Bound states of a network with four attractive vertices and one lead

The wires are AE, BD, BE, FG, GH, GI, HJ, IL, JK, JL of length 1; AB, AC, CF, DF, EK of length 2. A half-infinite lead starts at E. A continuous ψ has the energy ∫ψ′² + Σαψ(vertex)², with α = −2 at I and K; α = −1 at D and L; α = 0 at B, E, F and J; α = 1 at A, C, G and H. Count the levels λ = −κ² below the continuum, and bound them.

Bounds on λ and κ are rounded outwards (lower ones down, upper ones up), and for the supersolution κ coth κℓ is rounded down and κ/sinh κℓ up. Percentages and factors come from the printed bounds, and are rounded up.

For given vertex values, named after the vertices, the least energy is approached with ψ linear on the wires and nearly constant on the leads:

3A² + 5B²/2 + 2C² + D²/2 + 5E²/2 + 2F² + 4G² + 3H² + 3J² − K²/2 + L² − AB − AC − 2AE − 2BD − 2BE − CF − DF − EK − 2FG − 2GH − 2GI − 2HJ − 2IL − 2JK − 2JL
= 2(C − A/4 − F/4)² + (1/2)(D − 2B − F)² + 3(H − G/3 − J/3)² − (1/2)(K + E + 2J)² + (L − I − J)² − (I + G + J)² + (14/3)(G − 3F/14 + J/7)² + (32/7)(J + 7E/32 + F/32)² + (23/8)(A − 4B/23 − 8E/23 − F/23)² + (19/46)(B − 54E/19 − 47F/19)² − (549/608)(E + 1811F/549)² + (9277/1098)F².

With three negative squares, there are exactly three negative levels.

Cutting every wire at its midpoint lowers all levels, and forcing ψ = 0 at a vertex's neighbours raises the lowest. Either way, each attractive vertex is left at the centre of a star, whose κ solves one equation.

vertex | cut star | pinned star
D | κ[tanh(κ/2) + tanh(κ)] = 1, κ ≤ 0.888 | unbound: Σ1/ℓ = 3/2 ≥ 1
I | κ[2 tanh(κ/2)] = 2, κ ≤ 1.544 | unbound: Σ1/ℓ = 2 ≥ 2
K | κ[tanh(κ/2) + tanh(κ)] = 2, κ ≤ 1.362 | κ[coth(κ) + coth(2κ)] = 2, κ ≥ 0.742
L | κ[2 tanh(κ/2)] = 1, κ ≤ 1.044 | unbound: Σ1/ℓ = 2 ≥ 1

So −2.39 ≤ λ₁ ≤ −0.550.

For given vertex values, the least energy plus κ²∫ψ² is a quadratic form. Its matrix Q has the diagonal α + κ×(leads) + Σκ coth κℓ and the off-diagonals −κ/sinh κℓ. At κ = 1.06, (κ coth κℓ, κ/sinh κℓ) is (1.349, 0.835) for ℓ = 1; (1.090, 0.259) for ℓ = 2. Rounded down and applied to (1, 1, 1, 2, 2, 3, 10, 6, 50, 13, 26, 31), Q gives

A: 4.529×1 − 0.259×(1 + 1) − 0.835×2 = 2.341
B: 3.788×1 − 0.259×1 − 0.835×(2 + 2) = 0.189
C: 3.180×1 − 0.259×(1 + 3) = 2.144
D: 1.439×2 − 0.835×1 − 0.259×3 = 1.266
E: 4.848×2 − 0.835×(1 + 1) − 0.259×26 = 1.292
F: 3.529×3 − 0.259×(1 + 2) − 0.835×10 = 1.46
G: 5.047×10 − 0.835×(3 + 6 + 50) = 1.205
H: 3.698×6 − 0.835×(10 + 13) = 2.983
I: 0.698×50 − 0.835×(10 + 31) = 0.665
J: 4.047×13 − 0.835×(6 + 26 + 31) = 0.006
K: 0.439×26 − 0.259×2 − 0.835×13 = 0.041
L: 1.698×31 − 0.835×(50 + 13) = 0.033

Such a positive vector with no negative row (a supersolution) makes Q positive semidefinite, so λ₁ ≥ −1.1236. In general Q has one negative pivot for each level below −κ². Take the pivots from A to L.

At κ = 1.051 they are 4.51, 3.76, 3.15, 1.24, 4.42, 3.43, 4.83, 3.54, 0.536, 3.83, 0.228, 0.0068, and at 1.05 the negative one is L's −0.00086, so −1.1047 ≤ λ₁ ≤ −1.1025.
At κ = 0.89 they are 4.14, 3.42, 2.86, 0.967, 3.82, 3.00, 4.50, 3.33, 0.321, 3.51, −0.052, 0.036, and at 0.889 the negative ones are K's −0.054 and L's −0.011, so −0.7921 ≤ λ₂ ≤ −0.7903.
At κ = 0.305 they are 3.15, 2.55, 2.05, 0.211, 1.19, 0.073, −9.18, 3.17, 0.164, 2.78, −1.98, 0.0018, and at 0.304 the negative ones are G's −14, K's −2.2 and L's −0.33, so −0.09303 ≤ λ₃ ≤ −0.09241.

Against those upper bounds, κ² of the deepest cut stars overstates the binding energies by at most a factor of 2.2, a factor of 2.4 and a factor of 12, and the supersolution, with κ set just above the numerical ground state's, overstates the first by at most 2.0%.